Proving Temple's hypothesis for ¹Σg⁺, ³Σu⁺ and ¹Σu⁺ in F₂¹⁶⁺ at R = 0.25 bohr

Two electrons move in the continuum around fixed nuclei: F(1) and F(2) are a distance R apart, where R = 0.25. In atomic units Ĥ = h₁ + h₂ + 1/r₁₂, with h = −∇²/2 − 9/r_F(1) − 9/r_F(2). Energies omit the nuclear repulsion, 81/0.25 = 324. The point group is D∞h, of whose rotations about the z axis only multiples of 45° are used to sort the states. In each of the sectors ¹Σg⁺ (totally symmetric), ³Σu⁺ (transforming like z) and ¹Σu⁺, the levels are E₀ ≤ E₁ ≤ …, with each multiplet counted once. How much repulsion must a bound on E₁ keep for Temple's inequality to bound E₀?

Bounds are rounded outwards (lower ones and ρ down, upper ones up). Gaps and widths come from the printed numbers, and the gaps are rounded up.

For a normalized ψ of K symmetrized correlated Gaussians, λ = ⟨Ĥ⟩ is an upper bound and r = (Ĥ − λ)ψ is the residual. If λ < ρ ≤ E₁, then (Ĥ − E₀)(Ĥ − ρ) ≥ 0, which gives Temple's E₀ ≥ λ − ‖r‖²/(ρ − λ). Even with half its kinetic energy, h is certified to stay above −126. So with T the electrons' kinetic energy and any s > 0, Ĥ + c ≥ (T + s)/2 for c = 252 + s/2. Dividing the product by Ĥ + c discounts the residual's short wavelengths, and gives the weighted bound E₀ ≥ λ − μ(ρ + c)/(ρ − λ) for a certified μ ≥ 2⟨r|(T + s)⁻¹|r⟩. Both norms are rounded up far enough to cover the rounding of λ.

The states of h below −13 are counted by the eigenvalues above 1 of its Birman–Schwinger kernel. Expanding that in 1300 Sturmians, with a bound on the rest, shows that eigenvalue number 15 is at most 0.927, so there are only 14: 4×σg + 2×σu + 2×πu + πg + δg. Gaussian orbitals |i⟩ approximate those, and σu + 2×σg + πg + πu more, marked °, allow for correlation. Bounds on their residuals prove h ≥ Σ eᵢ|i⟩⟨i| − 13(1 − P), where P projects on all 21. These are the main ones used below, with their radius about the centre of charge and their e:

orbital | √⟨r²⟩ | e
1σg | 0.183 | −84.600
1σu | 0.245 | −55.253
1πu | 0.368 | −33.829
2σg | 0.513 | −28.264
2σu | 0.66 | −20.735
3σg | 0.57 | −19.448
1πg | 0.61 | −18.432
4σg | 1.0 | −14.053
3σu° | 0.44 | −5.411
5σg° | 0.40 | −5.105
6σg° | 0.55 | 0.713

Without repulsion a configuration has its bare energy, the sum of its e. A state with an electron outside P is only known to lie above −84.600 − 13 = −97.600, a ceiling on every bound from these orbitals. Bazley's projection restores part of the repulsion: by Cauchy–Schwarz, 1/r₁₂ is at least the operator that is (Q r₁₂ Q)⁻¹ on a set Q of configurations and 0 elsewhere, so that replacement lowers every level. A bound is set either by an eigenvalue of the matrix inside Q or by something left outside. Q starts from the lowest two configurations. Each later step adds the lowest one outside if that holds the bound down, and otherwise the one that gains most at that step. The first few give a certificate: with their bare energies D on a diagonal and a rounded matrix M ≥ Q r₁₂ Q, completing squares in D + M⁻¹ − x leaves as many negative ones as there are eigenvalues below x. That is done with the exact M⁻¹ and shown rounded, without terms under 0.0005, and rounding M and x can leave it a little below the table's row for the same configurations. The conclusions use each table's last row, and not these short certificates. Each table also shows how far below λ the two bounds on E₀ fall with that ρ, rounded up.

¹Σg⁺ has 6·7/2 (σg⊗σg) + 3·4/2 (σu⊗σu) + 3·4/2 (πu⊗πu) + 2·3/2 (πg⊗πg) + 1·2/2 (δg⊗δg) = 37 configurations. With K = 128 (22 s), λ = −163.6972261, ‖r‖² = 39.3, s = 50, c = 277 and μ = 1.81×10⁻⁵.

added to Q | its bare energy | ρ set by | ρ | ρ − λ | Temple gap | weighted gap
nothing |  | 1σg 2σg | −112.87 | 50.8272261 | 0.774 | 0.0000585
(1σg)² | −84.600 − 84.600 = −169.200 | 1σg 2σg | −112.87 | 50.8272261 | 0.774 | 0.0000585
1σg 2σg | −84.600 − 28.264 = −112.864 | Q's matrix | −110.82 | 52.8772261 | 0.744 | 0.0000569
1σg 6σg° | −84.600 + 0.713 = −83.887 | Q's matrix | −110.73 | 52.9672261 | 0.742 | 0.0000569
1σg 4σg | −84.600 − 14.053 = −98.653 | Q's matrix | −110.55 | 53.1472261 | 0.740 | 0.0000567
(1πu)² | −33.829 − 33.829 = −67.658 | (1σu)² | −110.51 | 53.1872261 | 0.739 | 0.0000567
(1σu)² | −55.253 − 55.253 = −110.506 | Q's matrix | −110.51 | 53.1872261 | 0.739 | 0.0000567
all 37 |  | Q's matrix | −110.36 | 53.3372261 | 0.737 | 0.0000566

Dropping the repulsion already gives ρ > λ. For the first three, with x = −110.731:

rows of M | rows of M⁻¹, to four decimals | diagonal of D + M⁻¹ − x
0.236  −0.059  −0.038 | 4.4687  0.6082  0.4927 | −54.0003
−0.059  0.504  −0.087 | 0.6082  2.1351  0.4621 | 0.0021
−0.038  −0.087  0.452 | 0.4927  0.4621  2.3428 | 29.1868

The quadratic form is about −54.000(v₁ − 0.011v₂ − 0.009v₃)² + 29.191(v₃ + 0.016v₂)² + 0.0014v₂². Outside Q nothing is below (1σu)² at −110.506, so E₁ ≥ −110.731, against the table's −110.73.

³Σu⁺ has 6·3 (σg⊗σu) + 3·2 (πu⊗πg) = 24 configurations. With K = 128 (23 s), λ = −136.4411717, ‖r‖² = 39.6, s = 50, c = 277 and μ = 1.71×10⁻⁵.

added to Q | its bare energy | ρ set by | ρ | ρ − λ | Temple gap | weighted gap
nothing |  | 1σg 2σu | −105.34 | 31.1011717 | 1.28 | 0.0000944
1σg 1σu | −84.600 − 55.253 = −139.853 | 1σg 2σu | −105.34 | 31.1011717 | 1.28 | 0.0000944
1σg 2σu | −84.600 − 20.735 = −105.335 | Q's matrix | −103.75 | 32.6911717 | 1.22 | 0.0000907
1σg 3σu° | −84.600 − 5.411 = −90.011 | Q's matrix | −103.59 | 32.8511717 | 1.21 | 0.0000903
1σu 2σg | −55.253 − 28.264 = −83.517 | Q's matrix | −103.58 | 32.8611717 | 1.21 | 0.0000903
1σu 5σg° | −55.253 − 5.105 = −60.358 | Q's matrix | −103.57 | 32.8711717 | 1.21 | 0.0000903
1σu 3σg | −55.253 − 19.448 = −74.701 | Q's matrix | −103.56 | 32.8811717 | 1.21 | 0.0000902
all 24 |  | Q's matrix | −103.55 | 32.8911717 | 1.21 | 0.0000902

Dropping the repulsion already gives ρ > λ. For the first three, with x = −103.593:

rows of M | rows of M⁻¹, to four decimals | diagonal of D + M⁻¹ − x
0.335  −0.053  −0.043 | 3.1069  0.3752  0.4867 | −33.1531
−0.053  0.640  −0.155 | 0.3752  1.7723  0.7382 | 0.0303
−0.043  −0.155  0.394 | 0.4867  0.7382  2.8816 | 16.4636

The quadratic form is about −33.153(v₁ − 0.011v₂ − 0.015v₃)² + 16.471(v₃ + 0.045v₂)² + 0.0010v₂². Outside Q nothing is below the ceiling at −97.600, so E₁ ≥ −103.593, against the table's −103.59.

¹Σu⁺ has 6·3 (σg⊗σu) + 3·2 (πu⊗πg) = 24 configurations. With K = 128 (23 s), λ = −133.792557, ‖r‖² = 40.7, s = 50, c = 277 and μ = 3.62×10⁻⁵.

added to Q | its bare energy | ρ set by | ρ | ρ − λ | Temple gap | weighted gap
nothing |  | 1σg 2σu | −105.34 | 28.452557 | 1.44 | 0.000219
1σg 1σu | −84.600 − 55.253 = −139.853 | 1σg 2σu | −105.34 | 28.452557 | 1.44 | 0.000219
1σg 2σu | −84.600 − 20.735 = −105.335 | Q's matrix | −103.71 | 30.082557 | 1.36 | 0.000209
1σg 3σu° | −84.600 − 5.411 = −90.011 | Q's matrix | −103.50 | 30.292557 | 1.35 | 0.000208
1σu 2σg | −55.253 − 28.264 = −83.517 | Q's matrix | −103.45 | 30.342557 | 1.35 | 0.000208
1σu 5σg° | −55.253 − 5.105 = −60.358 | Q's matrix | −103.44 | 30.352557 | 1.35 | 0.000207
1πu 1πg | −33.829 − 18.432 = −52.261 | Q's matrix | −103.43 | 30.362557 | 1.35 | 0.000207
all 24 |  | Q's matrix | −103.38 | 30.412557 | 1.34 | 0.000207

Dropping the repulsion already gives ρ > λ. For the first three, with x = −103.498:

rows of M | rows of M⁻¹, to four decimals | diagonal of D + M⁻¹ − x
0.222  −0.066  −0.054 | 4.9796  0.7689  1.0133 | −31.3754
−0.066  0.637  −0.159 | 0.7689  1.8685  0.8772 | 0.0315
−0.054  −0.159  0.386 | 1.0133  0.8772  3.0938 | 16.5808

The quadratic form is about −31.375(v₁ − 0.025v₂ − 0.032v₃)² + 16.614(v₃ + 0.054v₂)² + 0.0013v₂². Outside Q nothing is below the ceiling at −97.600, so E₁ ≥ −103.498.

Below, E₀ is enclosed by λ and the smallest gap. Separate Ritz calculations bound E₁ from above. The width of E₀'s enclosure is given relative to the ionization energy (the ion's ground energy, from a separate trial function, less this level's upper bound: −84.596 + 163.697 = 79.101 for ¹Σg⁺, −84.596 + 136.441 = 51.845 for ³Σu⁺, −84.596 + 133.792 = 49.196 for ¹Σu⁺).

sector | leading configurations of E₀ → E₁ (uncertified) | E₀ | width | E₁ | E₁ − E₀
¹Σg⁺ | (1σg)² (over 99%) → 1σg 2σg (over 99%) | [−163.6972827, −163.6972261] | 0.000072% | [−110.36, −110.205] | [53.337, 53.493]
³Σu⁺ | 1σg 1σu (over 99%) → 1σg 2σu (over 99%) | [−136.4412619, −136.4411717] | 0.00017% | [−103.55, −103.458] | [32.891, 32.984]
¹Σu⁺ | 1σg 1σu (over 99%) → 1σg 2σu (over 99%) | [−133.792764, −133.792557] | 0.00042% | [−103.38, −103.192] | [30.412, 30.601]

The second Ritz value of ψ's Gaussians, −109.570 in ¹Σg⁺, −103.019 in ³Σu⁺ and −102.844 in ¹Σu⁺, is above E₁ and would be a false ρ. The lowest triplet is ³Σu⁺, as the same methods give ³Πu ≥ −115.603, ³Σg⁺ ≥ −110.661, ³Πg ≥ −101.155 and at least −100.102 in every other sector.